Stacking of close-packed layers, with J₁, J₂, J₄ and K

An infinite stack of close-packed layers has each layer in position A, B or C, unlike the one below. Let σᵢ = +1 if the step to layer i is A→B, B→C or C→A, and −1 otherwise. The energy is the sum over i of w = −J₁σᵢ₋₁σᵢ − J₂σᵢ₋₂σᵢ − J₄σᵢ₋₄σᵢ − Kσᵢ₋₃σᵢ₋₂σᵢ₋₁σᵢ. Bound the least energy per layer, E₀, over all sequences, for (J₁, J₂, J₄, K) = (−2, 1, −1, −3), (5, −3, −3, −6) and (−2, −1, 2, 2).

Call a layer h if its two neighbours have the same position, and c otherwise. Then σ changes sign exactly at the h layers, so the letters fix every term. A sequence is a walk v → v′ on 8 states, the last three symbols, and w(x) is the cost of appending x. For any function u, u(v′) − u(v) telescopes, so E₀ ≥ min [w + u(v′) − u(v)] over all steps. Any cycle's mean cost is an upper bound, and the best u reaches the minimum mean cycle.

For (−2, 1, −1, −3), no step is cheaper than appending h to hch, so E₀ ≥ −2 − 1 − 1 − 3 = −7. Howard's policy iteration chooses one step p from each state, at first the cheapest. It keeps the best cycle, reroutes the states that miss it, and solves u(v) = w − (cycle mean) + u(v′) along p. The next round takes the steps of least w + u(v′). The table gives each round's p, after rerouting, and its u.

v | w(c) | w(h) | p₁ | u₁
ccc | 5 | −5 | h | −14/5
cch | 5 | −5 | h | 0
chc | −3 | 3 | c | −8/5
chh | 1 | −1 | h | 14/5
hcc | 3 | −3 | h | −4/5
hch | 7 | −7 | h | −2
hhc | −1 | 1 | c | 2/5
hhh | −1 | 1 | c | 8/5

Round 1: repeating (hhcch) = 10H gives E₀ ≤ −11/5. Take u = u₁. Then no excess Δ = w + u(v′) − u(v) + 11/5 is negative:

v | u | Δ(c) | Δ(h)
ccc | −14/5 | 36/5 | 0
cch | 0 | 28/5 | 0
chc | −8/5 | 0 | 24/5
chh | 14/5 | 4/5 | 0
hcc | −4/5 | 16/5 | 0
hch | −2 | 48/5 | 0
hhc | 2/5 | 0 | 4/5
hhh | 8/5 | 0 | 16/5

Δ vanishes along hhh → hhc → hcc → cch → chh → hhh, which repeats (cchhh), the polytype 10H with layers ABCACACBAB, so E₀ = (J₁ − J₂ − J₄ + 3K)/5 = −11/5. No other cycle ties. A cheapest fault, …(cchhh) chhh (cchhh)…, pays 4/5 on hhc → hch. Now vary K alone. As E₀ is concave, certificates at the crossings and limits (not shown) prove the whole table.

a ground state | E₀ | range
(cchh) = 12R | 1 + K | K ≤ −7/2
(cchhh) = 10H | (3K − 2)/5 | −7/2 ≤ K ≤ −8/3
(chhh) = 8H | −2 | −8/3 ≤ K ≤ 0
(h) = 2H | −2 − K | K ≥ 0

For (5, −3, −3, −6), no step is cheaper than appending c to hhh, so E₀ ≥ −5 − 3 − 3 − 6 = −17.

v | w(c) | w(h) | p₁ | u₁
ccc | 7 | −7 | h | −4/3
cch | −5 | 5 | c | 0
chc | −11 | 11 | c | −2/3
chh | −11 | 11 | c | 0
hcc | 1 | −1 | h | 14/3
hch | 1 | −1 | h | 14/3
hhc | −5 | 5 | c | 16/3
hhh | −17 | 17 | c | −6

Round 1: repeating (cch) = 6H gives E₀ ≤ −17/3. Take u = u₁. Then no excess Δ = w + u(v′) − u(v) + 17/3 is negative:

v | u | Δ(c) | Δ(h)
ccc | −4/3 | 38/3 | 0
cch | 0 | 0 | 32/3
chc | −2/3 | 0 | 22
chh | 0 | 0 | 32/3
hcc | 14/3 | 2/3 | 0
hch | 14/3 | 4/3 | 0
hhc | 16/3 | 0 | 10
hhh | −6 | 0 | 68/3

Δ vanishes along cch → chc → hcc → cch, which repeats (cch), the polytype 6H with layers ABCACB, so E₀ = (J₂ + J₄ + K − J₁)/3 = −17/3. No other cycle ties. A cheapest fault, …(cch) ccch (cch)…, pays 2/3 on hcc → ccc. Now vary J₂ alone.

a ground state | E₀ | range
(ch) = 4H | 9 + J₂ | J₂ ≤ −41/2
(cch) = 6H | (J₂ − 14)/3 | −41/2 ≤ J₂ ≤ −5/2
(ccch) = 8H | −11/2 | −5/2 ≤ J₂ ≤ 15/2
(ccchhh) = 12H | (−9 − J₂)/3 | 15/2 ≤ J₂ ≤ 21/2
(c) = 3C | 4 − J₂ | J₂ ≥ 21/2

For (−2, −1, 2, 2), no step is cheaper than appending h to chc, so E₀ ≥ −2 − 1 − 2 − 2 = −7.

v | w(c) | w(h) | p₁ | u₁
ccc | −1 | 1 | h | 12
cch | 1 | −1 | c | 6
chc | 7 | −7 | h | 0
chh | 1 | −1 | c | 10
hcc | 3 | −3 | h | 8
hch | −3 | 3 | c | 2
hhc | 3 | −3 | h | 4
hhh | 5 | −5 | c | 14

Round 1: repeating (hc) = 4H gives E₀ ≤ −5. Take u = u₁. Then no excess Δ = w + u(v′) − u(v) + 5 is negative:

v | u | Δ(c) | Δ(h)
ccc | 12 | 4 | 0
cch | 6 | 0 | 8
chc | 0 | 20 | 0
chh | 10 | 0 | 8
hcc | 8 | 12 | 0
hch | 2 | 0 | 16
hhc | 4 | 12 | 0
hhh | 14 | 0 | 0

Δ vanishes along hhh → hhh, which repeats (h), the polytype 2H with layers AB, so E₀ = J₁ − J₂ − J₄ − K = −5. The only other such cycle, (ch) = 4H, shares no state with it, so there is no residual entropy. Now vary J₂ alone.

a ground state | E₀ | range
(ch) = 4H | J₂ − 4 | J₂ ≤ −1
(h) = 2H | −6 − J₂ | J₂ ≥ −1